Deep tunnelling of CD₃ in 2-chloropropene

The CD₃ group of 2-chloropropene (SMILES C=C(C)Cl) turns about its C–C bond. In cm⁻¹, on 2π-periodic functions,

H = −2.83 d²/dφ² + V, V = 938(1 − cos 3φ)/2 − 8(1 − cos 6φ)/2.

V was fitted to MP2/def2-TZVP energies along a relaxed scan, and F = 2.83 comes from the reduced moment of inertia; the rounded numbers define H.

The ground state, of energy E₀, has period 2π/3. The lowest level whose state gains a phase exp(2πi/3) over that angle lies higher by δ. Bound δ without subtracting two energies. All claims are about this model, not about experiment.

Bounds on E₀, δ and the integrals M and R are rounded outwards (lower ones down, upper ones up), but the tabulated q± and ψ± to the nearest. Ratios, percentages and bounds on δ come from the printed numbers.

Put θ = 3φ, let ψ be the ground state, and write M = ∫ψ² dθ and R = ∫ψ⁻² dθ over one period. Write the other state as fψ, with f(θ + 2π) = exp(2πi/3)f(θ). Then δ = min 25.47∫ψ²|f′|²/∫ψ²|f|². Over any period f changes by √3|f|, so by Cauchy–Schwarz 3|f|² ≤ R∫ψ²|f′|², and δ ≥ 76.41/(MR). Since 4·8 < 938, V rises all the way from θ = 0 to π, and ψ falls. Now try f = 1 + (exp(2πi/3) − 1)t, with t(θ) = R⁻¹∫₀^θ ψ⁻². It has |f|² = 1 − 3t(1 − t), and ψ²t ≤ θ/R up to π, so ∫ψ²|f|² ≥ M − 3π²/R and δ ≤ 76.41/(MR − 3π²).

A rough E₀ is enough. With c = cos θ, exp(2.86c) has local energy 252.6656 − 396.1558c + 216.3344c² ≥ 71.3, which is Barta's lower bound. The state cos^12(θ/2) has ⟨c⟩ = 12/13 and energy 25.47·12²/92 + 938/26 − 8·25/(13·14) ≈ 39.87 + 36.08 − 1.10. So 71.3 ≤ E₀ ≤ 74.9.

Start at the barrier top with ψ = 1, ψ′ = 0, and follow ψ″ = qψ, q = (V − E₀)/25.47, into the well. By Sturm's comparison a larger q makes ψ larger. On 4 steps of 45°, use q₊ = (max V − 71.3)/25.47 or q₋ = (min V − 74.9)/25.47, with values of ψ± at each step's end:

θ | V | q₋ | q₊ | ψ₋ | ψ₊
180° to 135° | 938.0 to 796.6 | 28.34 | 34.03 | 32.7 | 48.8
135° to 90° | 796.6 to 461.0 | 15.16 | 28.48 | 824 | 3380
90° to 45° | 461.0 to 133.4 | 2.296 | 15.30 | 4640 | 86200
45° to 0° | 133.4 to 0.0 | −2.941 | 2.437 | held | 496000

The first entries are cosh(5.323π/4) and cosh(5.833π/4). ψ₋ is held constant from the step on which it would turn down, since the true ψ keeps rising. Integrating exactly, M ≤ 2∫ψ₊² ≤ 1.29×10¹¹ and R ≤ 2∫ψ₋⁻² ≤ 0.376, which already proves δ ≥ 1.57×10⁻⁹ cm⁻¹. The table refines the steps, and its starred rows use 74.486 ≤ E₀ ≤ 74.488, from 13 plane waves and a Schur complement.

steps | M | R | δ | upper/lower | time
4 | [4.52×10⁷, 1.29×10¹¹] | [0.342, 0.376] | [1.57×10⁻⁹, 4.95×10⁻⁶] | 3200 | 1 ms
20 | [1.80×10⁹, 9.30×10⁹] | [0.3431, 0.3456] | [2.37×10⁻⁸, 1.24×10⁻⁷] | 5.2 | 2 ms
100 | [3.37×10⁹, 5.11×10⁹] | [0.34345, 0.34445] | [4.34×10⁻⁸, 6.61×10⁻⁸] | 1.52 | 9 ms
500 | [3.81×10⁹, 4.52×10⁹] | [0.34354, 0.34432] | [4.90×10⁻⁸, 5.84×10⁻⁸] | 1.19 | 30 ms
2500 | [3.91×10⁹, 4.42×10⁹] | [0.34356, 0.34430] | [5.02×10⁻⁸, 5.69×10⁻⁸] | 1.13 | 200 ms
2500* | [3.963×10⁹, 4.013×10⁹] | [0.344202, 0.344214] | [5.531×10⁻⁸, 5.602×10⁻⁸] | 1.013 | 200 ms
20000* | [3.9843×10⁹, 3.9908×10⁹] | [0.3442073, 0.3442091] | [5.5624×10⁻⁸, 5.5716×10⁻⁸] | 1.0017 | 1.4 s

At 2500 steps the rough E₀ accounts for 89% of ln(upper/lower). In the end E₀ is known to 0.002 cm⁻¹ and δ to 9.2×10⁻¹¹, or 0.17% of itself; subtraction would need both levels to 13 digits (uncertified, it gives 5.5670×10⁻⁸). Half a tunnelling period of the CD₃ group in 2-chloropropene is about 0.00030 s. Mathieu's deep-well formula 152.82·√(2/π)·s^(3/4)·exp(−4√s), with s = 938/25.47 ≈ 36.8276 and the term −8(1 − cos 6φ)/2 ignored, gives 5.23×10⁻⁸, or 0.940 times the lower bound.

Gaps and ratios use the printed bounds unless stated. Intermediate decimals and uncertified values are each rounded from full precision. The final bounds are the row with 20000 steps, and the worked staircase is the first row.